Temple's bound with a proved gap for a 14-site piece of the square lattice in the Hubbard model

The sites, with one orbital each, lie on a square grid:

 1   2   3
     4   5   6   7
     8   9  10  11  12
                13  14

The 18 nearest-neighbour bonds are 1–2–3, 4–5–6–7, 8–9–10–11–12, 13–14, 2–4, 3–5, 4–8, 5–9, 6–10, 7–11, 11–13 and 12–14. The Hamiltonian is H = −t Σ hᵢⱼ + U Σ nᵢ↑nᵢ↓, where hᵢⱼ = Σσ (c†ᵢσ cⱼσ + h.c.) hops along a bond. Here t = 1 and U = 2, so energies are in units of t.

With five electrons and total spin 1/2, this finite lattice model has 19,110 multiplets, with energies E₀ ≤ E₁ ≤ …. We bound E₀ from both sides, using only products of the Hamiltonian with vectors.

Bounds are rounded outwards: lower ones (including Temple's ρ) down, and upper ones (the mean energies) up. Differences and percentages come from the printed numbers.

Temple's inequality says that a state with mean energy m and variance σ² gives E₀ ≥ m − σ²/(ρ − m), provided that m < ρ ≤ E₁. It follows from ⟨(H − E₀)(H − ρ)⟩ ≥ 0. A Ritz value for E₁ is an upper bound, so it can't serve as ρ. But the repulsion is positive, so no level Eⱼ falls as U grows, and at U = 0 all are known. The one-electron levels are ±2.8627, ±2.3058, ±1.6005, ±1.1584, ±0.6548, ±0.3946 and 0 (twice). Listing their occupations from the lowest up, the free doublets begin:

level | occupations | energy
E₀ | 221 | −11.9375
E₁ | 2201 | −11.4954
E₂ | 212 | −11.2322
E₃ | 22001 | −10.9918
E₄–E₅ | 2111 | −10.7901

The free E₁ gives ρ = −11.496, but at U = 2 the best trial state has m = −11.206417, which is above it. So start from E₃ ≥ −10.992 and raise U in steps, with the start and the steps planned from the numerical low spectrum up to the final U. Eⱼ ≥ x means that at most j levels lie below x, so finding i of them in a window under x leaves at most j − i below the window, there and at all larger U. Residuals verify each value to 10⁻⁴ (0.3 s in all, without the planning).

U | known | eigenvalues found below that | conclusion
0.55 | E₃ ≥ −10.992 | −10.9957 | E₂ ≥ −10.996
1.25 | E₂ ≥ −10.996 | −11.0143 | E₁ ≥ −11.015

So ρ = −11.015 is valid at U = 2, whereas such a chain from E₂ is estimated to end near −11.24. The trial states are Lanczos vectors grown from the free ground doublet, which has Σ⟨nᵢ↑nᵢ↓⟩ = 0.0023 + 0.0450 + 0.0173 + 0.0468 + 0.0652 + 0.0311 + 0.0141 + 0.0076 + 0.0277 + 0.0404 + 0.1029 + 2×0.0280 + 0.0212 = 0.4776, and so m ≈ −11.9375 + 2×0.4776. The tridiagonal matrix begins with −10.98, −3.68, −2.70, 1.49, −0.52 on its diagonal and 1.19, 2.73, 4.44, 5.73 beside it. Lehmann's bound is Temple's for the vector of the same Krylov space that makes it highest. Widths are shares of the 0.224 that m gains in all.

Lanczos steps | m ≥ E₀ | σ² | ρ − m | Temple | width | Lehmann | width
0 | −10.982 | 1.41 | −0.033 | no bound | – | no bound | –
1 | −11.1708 | 0.183 | 0.1558 | −12.35 | 526% | −12.23 | 473%
2 | −11.195 | 0.0632 | 0.180 | −11.55 | 158% | −11.45 | 114%
3 | −11.201 | 0.0203 | 0.186 | −11.32 | 53% | −11.277 | 34%
4 | −11.204 | 0.00940 | 0.189 | −11.254 | 22% | −11.234 | 13%
6 | −11.2058 | 0.00197 | 0.1908 | −11.217 | 5.0% | −11.2115 | 2.5%
8 | −11.2062 | 0.000460 | 0.1912 | −11.2087 | 1.1% | −11.2076 | 0.63%
10 | −11.20636 | 0.000121 | 0.19136 | −11.20700 | 0.29% | −11.20667 | 0.14%
12 | −11.206392 | 0.000050 | 0.191392 | −11.20666 | 0.12% | −11.206491 | 0.044%
15 | −11.206409 | 0.000024 | 0.191409 | −11.20654 | 0.058% | −11.206438 | 0.013%
20 | −11.206417 | 0.00000099 | 0.191417 | −11.206423 | 0.0027% | −11.206420 | 0.0013%

Taking E₀ ≈ −11.206417, after two steps the upper bound is off by 0.011 and Temple's by 0.34. The inequality allows the admixed states to sit at ρ, 0.191 above E₀, while their typical excitation energy σ²/(m − E₀) is 0.0632/0.011 ≈ 5.7. The numerical E₁ ≈ −10.802 in place of ρ would narrow Temple's last bracket by a factor of 2.11. Temple's last bound is −11.206423, and Lehmann's best gives −11.206420 ≤ E₀ ≤ −11.206417. This doublet is nondegenerate, with the next at least 0.191417 higher.